Free energy of a sixteen-vertex model on the square lattice

Each edge of the infinite square lattice is empty (0) or carries a bond (1). A vertex has Boltzmann weight 2 with no bond; 3 with two bonds in line or two bonds at a right angle; 1 with three bonds; and is otherwise forbidden. Bound κ = lim Z^(1/N), where Z sums these weights on a rectangle of N vertices, with the outgoing edges free. The free energy per vertex is −kT ln κ.

Bounds are rounded outwards (lower ones down, upper ones up), and the gaps between them come from the printed numbers.

Let λₙ and μₙ be the growth factors of Z per row on an open strip and on a cylinder, with rows of n vertices. Building Z column by column instead uses a matrix S that is symmetric, because the weights are mirror symmetric. Rayleigh's principle for S, with half of a strip as trial vector, gives κ^(n−m) ≥ λₙ/λₘ for even m < n, and tr Sⁿ gives κⁿ ≤ μₙ for even n (Calkin–Wilf).

Each growth factor is the top eigenvalue of a transfer matrix T, in which a row stands for the n edges that lead to the next. Rows equivalent under spatial symmetry form one class. Entry (i, j) sums the weights of all rows of class j that can follow one of class i. Rows that are forbidden, or that nothing can follow, are left out.

With no vertices a row is one free edge, so λ₀ = 2.
Strip of 1, on 0, 1: T = [5 7; 7 5], so λ₁ = 12.
Strip of 2, on 00, 01, 11: T = [13 36 25; 18 36 16; 25 32 17] has the characteristic factor x³ − 66x² − 484x + 3416, so λ₂ ≈ 72.059.
Cylinder of 2, joined both ways round, on 00, 01, 11: T = [13 6 19; 3 25 6; 19 12 11] has the characteristic factor x³ − 49x² + 292x + 5216, so μ₂ ≈ 37.507.
Strip of 3, on 000, 001, 010, 011, 101, 111: T = [35 96 45 126 66 88; 48 91 63 133 36 61; 45 126 24 70 88 51; 63 133 35 89 61 55; 66 72 88 122 35 25; 88 122 51 110 25 56] maps (17, 16, 15, 16, 15, 17) to (7308, 6922, 6448, 6998, 6496, 7300), so 7300/17 ≤ λ₃ ≤ 6998/16. Numerically, λ₃ ≈ 432.74.
Cylinder of 3, on 000, 001, 011, 111: T = [35 27 144 28; 9 108 58 33; 48 58 89 19; 28 99 57 36] maps (34, 29, 31, 31) to (7305, 6259, 6662, 6706), so 7305/34 ≤ μ₃ ≤ 6706/31. Numerically, μ₃ ≈ 215.39.
Strip of 4, on 0000, 0001, 0010, 0011, 0101, 0110, 0111, 1001, 1011, 1111: T = [97 264 234 330 324 162 450 180 456 313; 132 239 327 357 327 225 457 84 309 205; 117 327 216 304 303 99 278 228 427 195; 165 357 304 401 258 144 348 174 331 208; 162 327 303 258 391 134 248 135 318 78; 162 450 198 288 268 85 246 313 390 178; 225 457 278 348 248 123 303 205 286 181; 180 168 456 348 270 313 410 73 126 178; 228 309 427 331 318 195 286 63 294 91; 313 410 390 416 156 178 362 178 182 185] maps (59, 56, 52, 57, 49, 54, 56, 53, 53, 59) to (153484, 145214, 135756, 147335, 127226, 140729, 145623, 137717, 138245, 152942), so 147335/57 ≤ λ₄ ≤ 135756/52. Numerically, λ₄ ≈ 2598.8.
Cylinder of 4, on 0000, 0001, 0011, 0101, 0111, 1111: T = [97 108 504 234 300 199; 27 393 228 111 436 87; 126 228 446 138 270 118; 117 222 276 247 250 18; 75 436 270 125 329 63; 199 348 472 36 252 119] maps (25, 22, 23, 19, 22, 25) to (32414, 28441, 29936, 24800, 28865, 32690), so 28441/22 ≤ μ₄ ≤ 28865/22. Numerically, μ₄ ≈ 1302.4.

Each eigenvalue lies between a Rayleigh quotient and the largest ratio (Tv)ᵢ/vᵢ of a positive vector (Collatz–Wielandt), and what follows uses those enclosures unrounded, or the exact values. The table skips some odd n, takes the best m, and gives the least gap so far in ln κ over the estimated entropy, Δ ≈ 0.910 per vertex.
n | m | κ ≥ | κ ≤ | gap/Δ | time
1 | 0 | 6.0000 | – | – | <0.01 s
2 | 0 | 6.0024 | 6.1243 | 2.2% | <0.01 s
3 | 2 | 6.0053 | – | 2.2% | <0.01 s
4 | 2 | 6.0053 | 6.0075 | 0.040% | <0.01 s
5 | 4 | 6.0054 | – | 0.038% | <0.01 s
6 | 4 | 6.005404 | 6.005462 | 0.0011% | <0.01 s
8 | 6 | 6.0054048 | 6.0054069 | 3.8×10⁻⁵% | <0.01 s
10 | 8 | 6.005404832 | 6.005404915 | 1.5×10⁻⁶% | <0.01 s
12 | 10 | 6.0054048324 | 6.0054048361 | 6.8×10⁻⁸% | 0.03 s

Parity matters here: μ₃^(1/3) = 5.994 is below κ.

Altogether 1.79265986914 ≤ ln κ ≤ 1.79265986977. With all weights raised to the powers 1 ∓ 0.0001, μ₁₂ gives κ ≤ 6.0048745827 and κ ≤ 6.0059351471. As ln κ is convex in that power, chords to κ ≥ 6.0054048324 bound its slope, the mean log weight per vertex: 0.882993 ≤ ⟨ln w⟩ ≤ 0.883024. So the entropy has 0.909635 ≤ ln κ − ⟨ln w⟩ ≤ 0.909667.